Checking a proposed bound for an Ising–XXZ model on a graph of six sites and eight bonds

Each site has a spin ½ with Pauli matrices X, Y, Z, and a string is a product of these. A bound on the lowest eigenvalue E₀ is claimed by adding the numbered lines. Is the proof sound, and is the claim true?
  (a) H = Z₁Z₂ − 2Z₂Z₃ − 2Z₂Z₄ − 2Z₂Z₅ + Z₂Z₆ + Z₃Z₆ + Z₄Z₆ + Z₅Z₆ + 3X₄X₆ + 3Y₄Y₆ + X₂X₃ + Y₂Y₃
    (1) −2Z₂Z₃ + X₂X₃ + Y₂Y₃ ≥ −2, as the strings commute, and their product keeps the three terms from all being negative
    (2) Z₁Z₂ ≥ −1
    (3) −2Z₂Z₄ + 3X₄X₆ + 3Y₄Y₆ ≥ −√22, as these anticommute
    (4) −2Z₂Z₅ ≥ −2
    (5) Z₂Z₆ ≥ −1
    (6) Z₃Z₆ ≥ −1
    (7) Z₄Z₆ ≥ −1
    (8) Z₅Z₆ ≥ −1
    Claim: E₀ ≥ −9 − √22
  (b) H = −4Z₁Z₂ − 3Z₂Z₃ − 3Z₂Z₄ − 3Z₂Z₅ − Z₂Z₆ − 3Z₃Z₆ − 3Z₄Z₆ − 3Z₅Z₆ + 3X₂X₆ + 3Y₂Y₆
    (1) −Z₂Z₆ + 3X₂X₆ + 3Y₂Y₆ ≥ −5, as one term is frustrated
    (2) −Z₁Z₂ ≥ −1
    (3) −3Z₂Z₃ ≥ −3
    (4) −3Z₂Z₄ ≥ −3
    (5) −3Z₂Z₅ ≥ −3
    (6) −3Z₃Z₆ ≥ −3
    (7) −3Z₄Z₆ ≥ −3
    (8) −3Z₅Z₆ ≥ −3
    Claim: E₀ ≥ −24
  (c) H = 3Z₁Z₂ + 3Z₂Z₃ + 3Z₂Z₄ + 3Z₂Z₅ + 3Z₂Z₆ + 3Z₃Z₆ + 3Z₄Z₆ + 3Z₅Z₆ + 2X₂X₆ + 2Y₂Y₆
    (1) 3Z₂Z₅ + 3Z₂Z₆ + 3Z₅Z₆ ≥ −3, as one term is frustrated
    (2) 3Z₂Z₃ ≥ −3
    (3) 3Z₂Z₄ ≥ −3
    (4) 3Z₁Z₂ + 2X₂X₆ + 3Z₄Z₆ ≥ −√22, as these anticommute
    (5) 3Z₃Z₆ + 2Y₂Y₆ ≥ −√13, as these anticommute
    Claim: E₀ ≥ −9 − √13 − √22

Proved bounds are rounded outwards (lower ones down, upper ones up). Percentages come from the rounded numbers as printed.

(a) Line by line:
(1) (−Z₂Z₃)(X₂X₃) = Y₂Y₃, so when the first two terms are negative the third is positive. The cheapest term to give up leaves −2.
(2) (Z₁Z₂)² = 1, so the minimum is −1.
(3) X₄X₆ and Y₄Y₆ commute, and leave the cross term 2(3X₄X₆)(3Y₄Y₆) = −18Z₄Z₆. The square is 22 − 18Z₄Z₆, so the minimum is −2√10, not −√22.
(4) (−2Z₂Z₅)² = 4, so the minimum is −2.
(5) (Z₂Z₆)² = 1, so the minimum is −1.
(6) (Z₃Z₆)² = 1, so the minimum is −1.
(7) (Z₄Z₆)² = 1, so the minimum is −1.
(8) (Z₅Z₆)² = 1, so the minimum is −1.
The left sides add up to H. With line (3) corrected, the argument proves only E₀ ≥ −2 − 1 − 2√10 − 2 − 1 − 1 − 1 − 1 = −9 − 2√10 ≥ −15.3246, against the claimed −9 − √22 ≈ −13.6904.

For an upper bound, take these blocks side by side (unnormalized, with Z = 1 on ↑):
  |↓⟩ on site 1, with ⟨Z₁⟩ = −1
  |↑↑↑⟩ on sites 2, 3 and 5, with ⟨Z₂⟩ = ⟨Z₃⟩ = ⟨Z₅⟩ = ⟨Z₂Z₃⟩ = ⟨Z₂Z₅⟩ = 1, ⟨X₂X₃⟩ = ⟨Y₂Y₃⟩ = 0
  2|↑↓⟩ − |↓↑⟩ on sites 4 and 6, with ⟨Z₄⟩ = 3/5, ⟨Z₆⟩ = −3/5, ⟨X₄X₆⟩ = ⟨Y₄Y₆⟩ = −4/5, ⟨Z₄Z₆⟩ = −1
A term's mean is the product of its parts' means in the blocks. This gives ⟨H⟩ = −1 − 2 − 2·(3/5) − 2 − 3/5 − 3/5 − 1 − 3/5 + 3·(−4/5) + 3·(−4/5) = −69/5 = −13.8. That is below the claimed bound, so the claim is false.

Hence −15.3246 ≤ E₀ ≤ −13.8, a gap of 11% of the trial energy's depth below the spectrum's mean (at 0). Numerically (uncertified) E₀ ≈ −13.8102, so the lower bound has over 99% of the slack.

(b) Line by line:
(1) (−Z₂Z₆)(X₂X₆) = Y₂Y₆, so when the first two terms are negative the third is positive. The cheapest term to give up leaves −5.
(2) (−Z₁Z₂)² = 1, so the minimum is −1.
(3) (−3Z₂Z₃)² = 9, so the minimum is −3.
(4) (−3Z₂Z₄)² = 9, so the minimum is −3.
(5) (−3Z₂Z₅)² = 9, so the minimum is −3.
(6) (−3Z₃Z₆)² = 9, so the minimum is −3.
(7) (−3Z₄Z₆)² = 9, so the minimum is −3.
(8) (−3Z₅Z₆)² = 9, so the minimum is −3.
The left sides add up to H − (−3Z₁Z₂), not to H. With the missing term bounded by its size, the argument proves only E₀ ≥ −5 − 1 − 3 − 3 − 3 − 3 − 3 − 3 − 3 = −27, against the claimed −24.

For an upper bound, take the uniform mixture with Z₁Z₂ = Z₂Z₃ = Z₃Z₆ = Z₄Z₆ = Z₅Z₆ = 1. Only products of the fixed strings have nonzero means, so ⟨Z₂Z₄⟩ = ⟨Z₂Z₅⟩ = ⟨Z₂Z₆⟩ = 1, ⟨X₂X₆⟩ = ⟨Y₂Y₆⟩ = 0. This gives ⟨H⟩ = −4 − 3 − 3 − 3 − 1 − 3 − 3 − 3 = −23. That does not contradict the claim.

On any set of mutually anticommuting strings P, Σ⟨P⟩² ≤ 1, because the operator Σ⟨P⟩P has the mean Σ⟨P⟩² and squares to that same number. These inequalities can be added with weights. The weighted sets
  2 × {Z₁Z₂, X₂X₆}
  3 × {Z₂Z₃, X₂X₆}
  3 × {Z₂Z₄, X₂X₆}
  3 × {Z₂Z₅, X₂X₆}
  1 × {Z₂Z₆}
  2 × {Z₁Z₂, Y₂Y₆}
  3 × {Z₃Z₆, Y₂Y₆}
  3 × {Z₄Z₆, Y₂Y₆}
  3 × {Z₅Z₆, Y₂Y₆}
add up to 4⟨Z₁Z₂⟩² + 3⟨Z₂Z₃⟩² + 3⟨Z₂Z₄⟩² + 3⟨Z₂Z₅⟩² + ⟨Z₂Z₆⟩² + 3⟨Z₃Z₆⟩² + 3⟨Z₄Z₆⟩² + 3⟨Z₅Z₆⟩² + 11⟨X₂X₆⟩² + 11⟨Y₂Y₆⟩² ≤ 23. By Cauchy–Schwarz, with each squared coupling divided by its coefficient in that sum,
  ⟨H⟩² ≤ 23·(16/4 + 9/3 + 9/3 + 9/3 + 1 + 9/3 + 9/3 + 9/3 + 9/11 + 9/11) = 6233/11,
so E₀ ≥ −23.8042. The claim is true, though its proof was not sound.

Hence −23.8042 ≤ E₀ ≤ −23, a gap of 3.5% of the trial energy's depth below the spectrum's mean (at 0). Numerically E₀ ≈ −23.0000, so the lower bound has all of the slack.

(c) Line by line:
(1) (Z₂Z₅)(Z₂Z₆) = Z₅Z₆, so when the first two terms are negative the third is positive. The cheapest term to give up leaves −3.
(2) (3Z₂Z₃)² = 9, so the minimum is −3.
(3) (3Z₂Z₄)² = 9, so the minimum is −3.
(4) Z₁Z₂ and Z₄Z₆ commute, and leave the cross term 2(3Z₁Z₂)(3Z₄Z₆) = 18Z₁Z₂Z₄Z₆. The square is 22 + 18Z₁Z₂Z₄Z₆, so the minimum is −2√10, not −√22.
(5) (3Z₃Z₆ + 2Y₂Y₆)² = 13, so the minimum is −√13.
The left sides add up to H. With line (4) corrected, the argument proves only E₀ ≥ −3 − 3 − 3 − 2√10 − √13 = −9 − 2√10 − √13 ≥ −18.9302, against the claimed −9 − √13 − √22 ≈ −17.2960.

For an upper bound, take the uniform mixture with Z₁Z₂ = Z₂Z₃ = Z₂Z₄ = Z₃Z₆ = Z₅Z₆ = −1. Then ⟨Z₂Z₅⟩ = ⟨Z₄Z₆⟩ = −1, ⟨Z₂Z₆⟩ = 1, ⟨X₂X₆⟩ = ⟨Y₂Y₆⟩ = 0. This gives ⟨H⟩ = 3·(−1) + 3·(−1) + 3·(−1) + 3·(−1) + 3 + 3·(−1) + 3·(−1) + 3·(−1) = −18. That is below the claimed bound, so the claim is false.

Hence −18.9302 ≤ E₀ ≤ −18, a gap of 5.2% of the trial energy's depth below the spectrum's mean (at 0). Numerically E₀ ≈ −18.0000, so the lower bound has all of the slack.